Three-photon Rabi model with a Kerr term: can a converged truncation be trusted?

A doublet (σz = ±1, σ₊ = σ₋† = |↑⟩⟨↓|) couples to an untruncated oscillator a. In units of a's quantum,
H = a†a + σz + 0.0048a†²a² + 0.08(a³ + a†³)(σ₊ + σ₋).
Among the states that H connects to |1,↓⟩ (one quantum), the lowest level seems to settle when a few are kept. Is that plateau the sector's ground energy?

Bounds are rounded outwards (lower ones down, upper ones up). Gaps and percentages come from the printed numbers.

a³σ₊ annihilates |1,↓⟩, and a†³σ₊ and a†³σ₋ alternately generate |1,↓⟩, |4,↑⟩, |7,↓⟩, |10,↑⟩, |13,↓⟩, …. In this chain d(n) = ⟨n|H|n⟩ and β(n) = ⟨n−1|H|n⟩², counting sites from 0.
|6j+1,↓⟩: d(2j) = (6j+1) − 1 + 0.0048(6j+1)(6j) = 0.1728j² + 6.0288j, β(2j) = 0.0064(6j+1)(6j)(6j−1).
|6j+4,↑⟩: d(2j+1) = (6j+4) + 1 + 0.0048(6j+4)(6j+3) = 0.1728j² + 6.2016j + 5.0576, β(2j+1) = 0.0064(6j+4)(6j+3)(6j+2).
Thus d = 0, 5.0576, 6.2016, 11.432, 12.7488, 18.152, 19.6416, 25.2176, … and β = 0, 0.1536, 1.344, 4.608, 10.9824, 21.504, 37.2096, 59.136, ….

Cut after sites 1, 2, 3, 4, 6 and 8, the chain gives the upper bounds −0.03018992, −0.03151742, −0.03161319, −0.03162156, −0.03162262 and −0.03162264.

Further along, a flat wave of alternating sign has about this energy:
n | (d(n) + d(n+1))/2 | β(n+1) | β(n+2) | mean d minus both √β
2 | 8.8168 | 4.608 | 10.9824 | 3.36
4 | 15.4504 | 21.504 | 37.2096 | 4.71
10 | 37.4248 | 229.7856 | 298.368 | 4.99
20 | 80.9608 | 1599.8976 | 1839.552 | −1.93
40 | 193.9528 | 11908.7616 | 12801.6 | −28.3
100 | 740.2888 | 178034.0736 | 183374.784 | −110
200 | 2342.0488 | 1403235.9936 | 1424284.224 | −36.0
400 | 8137.5688 | 11142343.8336 | 11225911.104 | 1449

For any weight q > 0, a link can lower the energy by at most qψ(n)² + (β/q)ψ(n−1)², by a completed square. So H ≥ diag R, with R(n) = d(n) − q(n) − β(n+1)/q(n+1) and q(0) = 0. The weights q(2j) = 0.004(6j+1)(6j) and q(2j+1) = 0.004(6j+4)(6j+3) give
R(2j) = 0.1728j² + 6.0288j − 0.004(6j+1)(6j) − 1.6(6j+2) = 0.0288j² − 3.5952j − 3.2,
R(2j+1) = 0.1728j² + 6.2016j + 5.0576 − 0.004(6j+4)(6j+3) − 1.6(6j+5) = 0.0288j² − 3.5664j − 2.9904.
So the lowest energy is E ≥ R(124) = −115.3952.

Now keep up to 176 sites exact. Positive Schur pivots on those sites prove each lower bound. With S = d(0) − E ≈ 113:
last site kept | lower (pivots) | upper (chain cut there) | gap/S | time
21 | −116 (tail) | 0 | 1.0 | 9 ms
42 | −116 (tail) | −14 | 0.90 | 8 ms
70 | −115.4 (tail) | −51.6 | 0.56 | 20 ms
102 | −115.4 (tail) | −89.2 | 0.23 | 20 ms
138 | −113.97 | −110.89 | 0.027 | 20 ms
175 | −113.34230 | −113.34149 | 7.2e-6 | 20 ms
(tail): set by the least R further out.

So the plateau is misleading: E lies at least 113.30 below −0.03162264. The last trial state peaks on site 128, |385,↓⟩, with ⟨a†a⟩ ≈ 388 and ⟨σz⟩ ≈ −0.001, where the chain cut after site 8 has ⟨a†a⟩ ≈ 1.02 and ⟨σz⟩ ≈ −0.987 (uncertified). The first bound is short by 1.8% of S.